Bose–Hubbard model on the triangular bilayer at filling 1

Each site of the infinite triangular bilayer (one layer directly above the other) holds any number of bosons, n = b†b. A site has 6 in-plane bonds and 1 interlayer bond.
H = −Σ_in-plane K_ij − 2 Σ_interlayer K_ij + Σ u_i, with K_ij = b_i†b_j + h.c. and u = 3n(n − 1).
Bound e, the lowest energy per site at mean density ⟨n⟩ = 1.

Bounds and percentage ranges are rounded outwards (lower ends down, upper ends up). Gaps and other percentages come from the printed numbers.

Anderson's bound writes H as a sum of overlapping cluster Hamiltonians h, each at least its lowest level. A chemical potential handles the density: replacing u by v = u + 2.5n shifts e by 2.5. Each h conserves N = Σ n, so small N can be diagonalized (levels at or near the minimum are rounded down, to certified floors). For the tail of large N, h is bounded by a sum of one-site floors, since ±K_ij ≤ n_i + n_j.
An in-plane bond has h = −K₁₂ + (1/8)(v₁ + v₂). On |1, 1⟩, |2, 0⟩ (symmetrized) it is [5/8, −2; −2, 11/8]. For N = 0…4 the lowest levels are 0, −0.688, −1.0349, −1.025, −0.652. For whole n the floor is 0.375n² − 1.0625n ≥ 0.7n − 2.025 on each end, so h ≥ 0.7N − 4.05, which is at least −0.55 from N = 5 on.
An interlayer bond has 2 times the h of an in-plane bond.
So e ≥ −2.5 + 3 × (−1.0349) + 1/2 × (−2.0698) ≥ −6.640.

For the star of bonds around a site, let h be 0.56u + 1.5n at the centre, plus the mean of 0.33u + 1.51n − 3K over its 6 in-plane neighbours, plus 0.11u + 0.5n − K for its interlayer neighbour. For N = 0…11 the lowest levels are 0, −0.765, −1.288, −1.672, −1.956, −2.158, −2.288, −2.352, −2.3541, −2.297, −2.181, −2.009, and none is below −1.781 from there to N = 18. For whole n the floor is 1.68n² − 4.18n ≥ 0.41n − 2.91 on the centre, 0.165n² − (31/75)n ≥ 0.41n − 74/75 on each of 6 tips and 0.33n² − 0.83n ≥ 0.41n − 1.16 on one tip, so h ≥ 0.41N − 9.99, which is at least −2.2 from N = 19 on. The stars add up to H with u replaced by u + 3.51n, so e ≥ −3.51 − 2.3541 ≥ −5.865.

Trial states bound e from above. The best Gutzwiller product of one-site states that was found has probabilities P(0), P(1), … ≈ 0.282, 0.476, 0.205, 0.034, 0.003, <0.001, … with |⟨b⟩| = 0.97. From its unrounded amplitudes, on-site energy 1.952 and hopping −7.586 give e ≤ −5.634. Products of clusters of 2 sites, holding all the interlayer bonds, give −5.651. Those of 4 sites, holding 1/6 of the in-plane bonds and all the interlayer bonds, give −5.656.

In the table, a cluster's bonds first have equal weights within a class, each with its share of its ends. Then each u, n and bond gets its own weight. The chemical potential is optimized for every entry. Sectors up to the listed N (lower for a row's smaller clusters) are certified one by one, on symmetric states, which hold the lowest level by Perron–Frobenius. A star's rim is the bonds among its tips. Gaps from the reweighted bounds to −5.656 are relative to T = 7.58, the size of the hopping energy in the cluster product.
clusters | sites | N ≤ | states in the largest sector | e ≥ (equal) | e ≥ (reweighted) | gap | seconds
bonds | 2, 2 | 24 | 13 | −6.640 | −6.640 | 13% | 0.2
triangles + interlayer bonds | 3, 2 | 8 | 10 | −6.364 | −6.339 | 9.0% | 0.09
two triangles on one bond + interlayer bonds | 4, 2 | 10 | 91 | −6.240 | −6.187 | 7.0% | 0.2
stars | 8 | 19 | 5636 | −5.868 | −5.864 | 2.7% | 1
stars with their rims | 8 | 19 | 58627 | −5.900 | −5.864 | 2.7% | 20

Once averaged over the lattice's symmetries, a state has the same ⟨n⟩, ⟨u⟩ and ⟨K⟩ throughout each class, and reweighting exploits that. The optimum of the equally weighted stars has these uncertified averages:
part | averages | its best share of the class's u or K
α: 1 site of degree 7 | ⟨n⟩ = 1.00, ⟨u⟩ = 1.84 | 0.56
β: 6 sites of degree 1 | ⟨n⟩ = 1.00, ⟨u⟩ = 1.73 | 0.33
γ: 1 site of degree 1 | ⟨n⟩ = 1.01, ⟨u⟩ = 1.76 | 0.11
6 in-plane bonds α–β | ⟨K⟩ = 1.91 | 1.00
1 interlayer bond α–γ | ⟨K⟩ = 1.93 | 1.00
After reweighting, ⟨u⟩ = 1.79 on sites, ⟨K⟩ = 1.91 on in-plane bonds and ⟨K⟩ = 1.93 on interlayer bonds. Leaving the weights of n or of u unoptimized gives −5.865 or −5.868. With all weights free, also making equivalent sites agree on every P(n) up to n = 4 adds nothing visible. At the reweighted optimum (−5.864) the 8-site cluster has N = 8, and P(n) ≈ 0.266, 0.498, 0.206, 0.028, 0.002, <0.001, … on a site of degree 7, against 0.279, 0.480, 0.205, 0.033, 0.003, <0.001, … in the cluster product. Thus −5.864 ≤ e ≤ −5.656, and the Gutzwiller bound is too high by 0.29% to 3.1% of T.

With the hopping scaled by s, using reweighted stars:
s | e ≥ | Gutzwiller e ≤ | its largest |⟨b⟩|
1/4 | −0.545 | −0.402 | 0.80
1/2 | −2.149 | −1.967 | 0.93
3/4 | −3.971 | −3.761 | 0.96
5/4 | −7.792 | −7.546 | 0.98
3/2 | −9.739 | −9.481 | 0.99
2 | −13.667 | −13.390 | 0.99
As e is concave in s, the true hopping energy at s = 1 is at least (−13.667 + 5.656)/1 = −8.011 and at most (−5.656 + 2.149)/0.5 = −7.014.